Moment hierarchy for the spin-5/2 Heisenberg model on the bilayer kagome lattice, J = (1, 1)

Spins 5/2 sit on the infinite bilayer kagome lattice. Its 2D cell has six sites (A1 to A6), and A2(0,1) is A2 shifted by (0,1) cells. Each cell's 15 bonds form two symmetry classes:
class 1, J₁ = 1: A1–A2, A1–A2(0,1), A1–A3, A1–A3(−1,1), A2–A3, A2–A3(−1,0), A4–A5, A4–A5(−1,1), A4–A6, A4–A6(0,1), A5–A6, A5–A6(1,0) (in a layer, making separate nets)
class 2, J₂ = 1: A1–A4, A2–A6, A3–A5 (rungs, making dimers)
H = Σ J Sᵢ·Sⱼ counts each bond once, with ħ = 1. Bound the ground-state energy per site, e.

Bounds and proved ranges are rounded outwards (lower ends down, upper ends up), and a tiny safety margin can shift even round values. Gaps and percentages come from the printed numbers.

Let c₁, c₂ be the means of ⟨S·S⟩ over each class. Then e = 2c₁ + 0.5 c₂. Adding angular momenta shows c₂ ≥ −35/4 on a bond and 3c₁ ≥ −51/4 on a triangle (A1, A2, A3). Multiplying by 0.5 and 2/3 and summing gives e ≥ −12.8750.

Any state bounds e from above. These repeat a unit along the given cell vectors, perhaps with commuting or disjoint gates on top, so that interval arithmetic can evaluate them on the infinite lattice.
optimized unit | repeated by | e ≤
six unentangled spins | (1,0) (0,1) | −9.375 + 10⁻⁶
six spins with 15 commuting gates exp(−iθSᶻSᶻ), one a bond, in local axes | (1,0) (0,1) | −10.0269
two 6-site clusters | (1,0) (1,−2) | −9.8870
two 6-site clusters joined by four 2-site gates | (1,0) (1,−2) | −10.0136

The matrix ⟨P†Q⟩ over any list of operators is positive semidefinite in every state. A ground state averaged over symmetries keeps its energy, so entries can be equated under translations and 24 point operations, and many vanish or coincide by spin symmetries and time reversal. Optimizing over the remaining entries, or moments, is a semidefinite program, whose dual certificate is verified in interval arithmetic. The list is centred on A1, with 1 included, and reach is the sum of an operator's sites' distances from the centre, in bonds. For example, with A1, A2, A4 as sites 0 to 2, the matrix's real part, summed over components, includes
P \ Q | S₀ | S₁ | S₂ | iS₀×S₁ | iS₀×S₂
S₀ | 35/4 | c₁ | c₂ | −c₁ | −c₂
S₁ | c₁ | 35/4 | ⟨S₁·S₂⟩ | c₁ | 0
S₂ | c₂ | ⟨S₁·S₂⟩ | 35/4 | 0 | c₂
iS₀×S₁ | −c₁ | c₁ | 0 | 1225/16 − c₁ − ⟨(S₀·S₁)²⟩ | (35/4)⟨S₁·S₂⟩ − Re⟨(S₀·S₁)(S₀·S₂)⟩
iS₀×S₂ | −c₂ | 0 | c₂ | (35/4)⟨S₁·S₂⟩ − Re⟨(S₀·S₁)(S₀·S₂)⟩ | 1225/16 − c₂ − ⟨(S₀·S₂)²⟩

rung | operators added (how many) | moments | e ≥ | relative gap to −10.0269 | uncertified c₁, c₂ | seconds
1 | Sᵢ to reach 1 (6) | 5 | −13.1251 | 31% | −4.38, −8.75 | <0.1
2 | Sᵢ to reach 4 (72) | 59 | −13.1251 | 31% | −4.38, −8.75 | <0.1
3 | Sᵢ·Sⱼ on bonds to reach 4 (29) | 108 | −13.1251 | 31% | −4.38, −8.75 | <0.1
4 | Sᵢ×Sⱼ on bonds to reach 6 (75) | 352 | −10.8201 | 7.9% | −3.62, −7.17 | 0.4
5 | rank-2 SᵢSⱼ on bonds to reach 4 (29) | 352 | −10.8201 | 7.9% | −3.62, −7.17 | 0.4
6 | products of spins two steps apart to reach 3 (96) | 967 | −10.7857 | 7.6% | −3.61, −7.14 | 1
7 | three-spin products to reach 2 (40) | 1292 | −10.6495 | 6.2% | −3.54, −7.14 | 3
8 | Sᵢ·Sⱼ on bonds to reach 12 (355); Sᵢ×Sⱼ on bonds to reach 8 (147); rank-2 SᵢSⱼ on bonds to reach 8 (147); products of spins two steps apart to reach 4 (234); three-spin products to reach 5 (256) | 6638 | −10.5612 | 5.3% | −3.50, −7.11 | 120
Rank 2 is the symmetric traceless part of the tensor product, and pairs two steps apart get all three products. Three-spin products live on connected triples, as Sᵢ(Sⱼ·Sₖ) and Sᵢ·(Sⱼ×Sₖ). The levels of a triangle require 3c₁ ≥ −12.75, but rungs 1, 2 and 3 have −13.14, −13.14 and −13.14. Rung 4 has −10.86.

Starting from rung 7's −10.6495, each group of operators is either dropped or extended by one shell, and the extensions' gains were used to choose rung 8:
operators | e ≥ if dropped | next reach (how many) | moments | e ≥ if extended
Sᵢ | −10.7697 | 5 (112) | 1586 | −10.6492
Sᵢ·Sⱼ on bonds | −10.6962 | 5 (61) | 1430 | −10.6479
Sᵢ×Sⱼ on bonds | −10.8123 | 7 (125) | 1648 | −10.6347
rank-2 SᵢSⱼ on bonds | −10.6495 | 5 (61) | 1430 | −10.6494
products of spins two steps apart | −10.6857 | 4 (234) | 2010 | −10.6334
three-spin products | −10.7857 | 3 (104) | 1753 | −10.5939
Dropping Sᵢ×Sⱼ on bonds costs most, 0.1628 or 26% of that rung's gap. Of the extensions that were run, that of three-spin products gains most, 0.0556 or 8.9% of that rung's gap.

Rung 8 raises the −12.8750 worked out above to −10.5612, with a separate certificate that isn't printed. So −10.5612 ≤ e ≤ −10.0269, which is 0.6519 to 1.1862 below the unentangled state's −9.375. Minimizing and maximizing a mean under rung 7 and e ≤ −10.0269 bounds it too.
symmetry-averaged mean | rung 8, uncertified | best trial state | proved range
c₁ | −3.504 | −3.339 | −3.729 to −2.986
c₂ | −7.106 | −6.698 | −8.108 to −5.141
S·S on A1–A5 (2 steps) | 3.088 | not run | 2.353 to 3.290
S·S on A1–A2(1,0) (2 steps) | 1.593 | not run | −3.371 to 6.215
S·S on A1–A1(1,0) (3 steps) | −1.752 | not run | ≥ −7.086
S·S on A1–A5(−1,0) (3 steps) | −1.580 | not run | −6.557 to 3.563
S·S on A1–A4(1,0) (4 steps) | 1.747 | not run | not run

At other values of J₂, rung 7 and a state with commuting gates, its repeating unit and angles chosen afresh for each row, give these bounds, beside the rung's uncertified means:
J₂ | e ≥ | e ≤ | relative gap | c₁ | c₂ | S·S on A1–A5
0.25 | −8.1333 | −7.6264 | 6.6% | −3.69 | −5.98 | 2.86
0.5 | −8.9243 | −8.3977 | 6.3% | −3.64 | −6.59 | 3.05
0.75 | −9.7702 | −9.2001 | 6.2% | −3.59 | −6.92 | 3.11
1.25 | −11.5523 | −10.8730 | 6.2% | −3.49 | −7.30 | 3.13
1.5 | −12.4733 | −11.7347 | 6.3% | −3.45 | −7.43 | 3.13
2 | −14.3561 | −13.4931 | 6.4% | −3.37 | −7.62 | 3.10